A Delsarte–Yudin test of an extended cyclic code of length 22 and dimension 7 over GF(2) as a ground state of 1/(r² + 1) on S²¹

N = 128 classical particles lie on the unit sphere in ℝ²², and r is the chord between two. The energy E sums 1/(r² + 1) over all 8128 pairs, and E₀ is its minimum. The candidate is the sequences of length 21 over GF(2) that obey the linear recurrence with characteristic polynomial z⁷ + z⁶ + z⁵ + z⁴ + z³ + 1, each followed by its sum, with each symbol replaced by ±1 and the whole vector normalized.

Bounds are rounded outwards (lower ones down, upper ones up). Unlike other decimals, differences from a bound (also as percentages) use its printed value, and shares of the slack are rounded so that they add up.

Words that differ in w places have the inner product 1 − (1/11)w. The code is linear, and listing it gives each word's partners as 21 at w = 8, 42 at w = 10, 42 at w = 12, 21 at w = 14, 1 at w = 22.

With t = x·y = 1 − r²/2, a pair has f(t) = 1/(3 − 2t). The zonal polynomials of S²¹ are P₁ = t, P₂ = (22t² − 1)/21, P₃ = (8t³ − t)/7, P₄ = (208t⁴ − 48t² + 1)/161, … Decimals are calculated from unrounded values, and then rounded.
t | partners n | f | P₂ | P₃ | P₄
−1 | 1 | 1/5 | 1 | −1 | 1
−3/11 | 21 | 11/39 | 1/33 | 21/1331 | −2969/336743
−1/11 | 42 | 11/35 | −3/77 | 113/9317 | 9041/2357201
1/11 | 42 | 11/31 | −3/77 | −113/9317 | 9041/2357201
3/11 | 21 | 11/27 | 1/33 | −21/1331 | −2969/336743
So E/N = ½ Σ n f = 775849/36270. The candidate's structure factors S_k = 1 + Σ n P_k are S₁ = 0, S₂ = 0, S₃ = 0, S₄ = 657280/336743, so it's a 3-design. Any configuration's S_k are sums of squares, and for h = Σ c_k P_k,
2E/N = 128c₀ − h(1) + Σ n (f − h) + Σ_(k≥1) c_k S_k.
A bound needs h ≤ f and c₁, c₂, … ≥ 0.

In an ideal 3-design, the 127 partners would have Σt = −1, Σt² = 53/11, Σt³ = −1. Gauss quadrature puts them at the roots of 55t² + 11t − 2, that is at −0.3153, 0.1153, with weights 36.33, 90.67. Let h touch f nearby. The divided differences of f at −1/3, −1/3, 1/7, 1/7 are
order 0: 3/11, 3/11, 7/19, 7/19
order 1: 18/121, 42/209, 98/361
order 2: 252/2299, 588/3971
order 3: 3528/43681
Newton's products expand as
t + 1/3 = 1/3 + P₁
(t + 1/3)² = 31/198 + (2/3) P₁ + (21/22) P₂
(t + 1/3)²(t − 1/7) = 1/126 + (71/504) P₁ + (1/2) P₂ + (7/8) P₃
So h = 163423/480491 + (10187/43681) P₁ + (69678/480491) P₂ + (3087/43681) P₃. The slack f − h = (3528/43681)(t + 1/3)²(t − 1/7)²/(3/2 − t) is nonnegative on [−1, 1). Hence E₀/N ≥ (128c₀ − h(1))/2 = (128 × 163423/480491 − 34465/43681)/2, and
21.3729 ≤ E₀/N ≤ 21.3910.

These bounds differ by 0.0181, which is 7.9% of the 0.229 saved over random positions. Of the slack, 52.2% comes from t = −1, 1.7% from t = −3/11, 19.1% from t = −1/11, 3.2% from t = 1/11 and 23.8% from t = 3/11. The candidate is not a ground state: numerical descent reaches a verified E/N ≤ 21.3769, which is below the candidate's E/N by 0.0140, or 77% of the gap. So 21.3729 ≤ E₀/N ≤ 21.3769.

Lower degrees give 21.05 (degree 1, contacts at −0.008) and 21.27 (degree 2, contacts at −1, 0.03).